The Hartree–Fock weight in 1,3,2-diazaborole, from energy moments

1,3,2-Diazaborole, C₂H₅BN₂, is the planar ring NH–BH–NH–CH–CH, numbered 1 to 5 in that order. The ring atoms lie on a circle in the yz plane, with z pointing from its centre to B2 and numbers increasing from +z towards +y, and outside bonds are radial. Its bonds, and their symmetric copies, are N1–B2 = 1.43, N3–C4 = 1.39, C4–C5 = 1.37, N–H = 1.01, B–H = 1.19 and C–H = 1.09 Å. Ĥ is the Coulomb Hamiltonian of 6 π electrons (30 more are frozen) in 5 orbitals: π₁² π₂² π₃² of Hartree–Fock (RHF) in cc-pVDZ, and the 2 virtual π combinations closest to the STO-3G space. Its rounded integrals define a finite-basis problem, not the continuum one. Energies are in mEh, with totals counted from E(RHF) = −212.302 Eh. The Fock levels are π₁ −546 (27% each on N1 and N3), π₂ −410 (44% each on N1 and N3), π₃ −278 (32% each on C4 and C5), π₄ 328 (44% each on C4 and C5) and π₅ 345 (74% on B2). Percentages are uncertified weights of orbitals on atoms and, below, of vectors in excitations i → a of the RHF determinant (only the largest are listed).

ψ is the lowest of 28 ¹A₁ states (in C₂v), with energy E₀. Bound w = |⟨Φ|ψ⟩|², for the RHF determinant Φ, from its Lanczos coefficients a_k (diagonal) and b_k, which encode its energy moments, and a sharp floor under the second level. Bounds are rounded outwards. Widths are taken from the printed bounds; other table entries, intermediate steps and diagnostics use unrounded values.

As exceptions, (V/D)², the share of the variance and the share of the slack come from the printed numbers.

The second ¹A₁ level (79% π₃ → π₅), rounded down, is β = 340. A verified Cholesky factorization of Ĥ − β plus a rank-one term proves that only ψ lies below it (this step needs the whole matrix, and is not timed below). So w is Φ's whole weight below 340. These are the heaviest excitations in ψ, each with the norm V and mean energy D of its part of ĤΦ, and the first-order weight (V/D)² (all uncertified):
excitation | coupling V | energy D | (V/D)² | weight in ψ
π₃² → π₄² | 100 | 698 | 0.021 | 0.018
π₁ π₃ → π₄² | 63 | 1044 | 0.0036 | 0.0066
π₂ π₃ → π₄ π₅ | 63 | 907 | 0.0048 | 0.0042
π₁ π₃ → π₅² | 45 | 1246 | 0.0013 | 0.0024
π₃² → π₅² | 40 | 1004 | 0.0016 | 0.0020

Their V² make up 69% of the variance, b₁² = 177.14². With a₁ = 0, Cantelli's inequality gives w ≥ 340²/(340² + 177.14²) ≈ 0.786. Next, a₂ = 933.05, so the Ritz values are 466.525 ∓ √(466.525² + 177.14²) = −32.50 and 965.55. As E₀ is below the first, averaging (Ĥ − 965.55)² in Φ gives w ≤ (177.14² + 965.55²)/998.05² ≈ 0.968 (Gauss). For the other side, the pivots of the Lanczos matrix minus β start from d₁ = −340, with d₂ = 933.05 − 340 + 177.14²/340 = 685.3. Closing the chain with a* = β + b₂²/d₂ = 340 + 337.54²/685.3 = 506.3 makes β an eigenvalue, with the levels −41, 340 and 1140.3 (Gauss–Radau) and the lowest eigenvector (1, −0.2313, 0.1427). No spectrum with these moments has less weight below β (Chebyshev–Markov–Stieltjes), so w ≥ 1/(1 + 0.2313² + 0.1427²) ≈ 0.931.

Repeating this for 6 steps (0.6 ms to find a_k and b_k), the lowest levels also enclose E₀ (Lehmann, Ritz). The last column uses the uncertified w = 0.95870:
k | a_k | b_k | d_k | a* | E₀ ≥ | E₀ ≤ | w ≥ | w ≤ | width/(1 − w)
1 | 0 | 177 | −340 | 248 | −92.3 | 0 | 0.786 | 1 | 5.2
2 | 933 | 338 | 685 | 506 | −41.0 | −32.4 | 0.931 | 0.968 | 0.90
3 | 1517 | 524 | 1011 | 612 | −36.2 | −35.0 | 0.9544 | 0.9606 | 0.15
4 | 1480 | 425 | 868 | 548 | −35.56 | −35.43 | 0.95817 | 0.95902 | 0.021
5 | 1306 | 430 | 758 | 584 | −35.495 | −35.480 | 0.95863 | 0.95877 | 0.0034
6 | 1239 | 517 | 656 | 748 | −35.4891 | −35.4866 | 0.958691 | 0.958719 | 0.00068

At k = 3, 69% of the slack is in the lower bound, whose spectrum puts 0.013 at 340. The true second level has 0.00017, and the heaviest excited levels have 0.015 at 663 (80% π₃² → π₄²), 0.011 at 804 (34% π₃² → π₅²) and 0.0043 at 959 (24% π₁ π₃ → π₄²), uncertified. Lowering β to 152 or 40 would leave w ≥ 0.942 or 0.876. Knowing E₀ = −35.49 would give Eckart's w ≥ 340/375.49 ≈ 0.905, and Gordon's w ≤ 1/(1 + (35.49/177.14)²) ≈ 0.962, and then [0.9541, 0.9592] at k = 2, [0.95810, 0.95876] at k = 3 and [0.958641, 0.958713] at k = 4.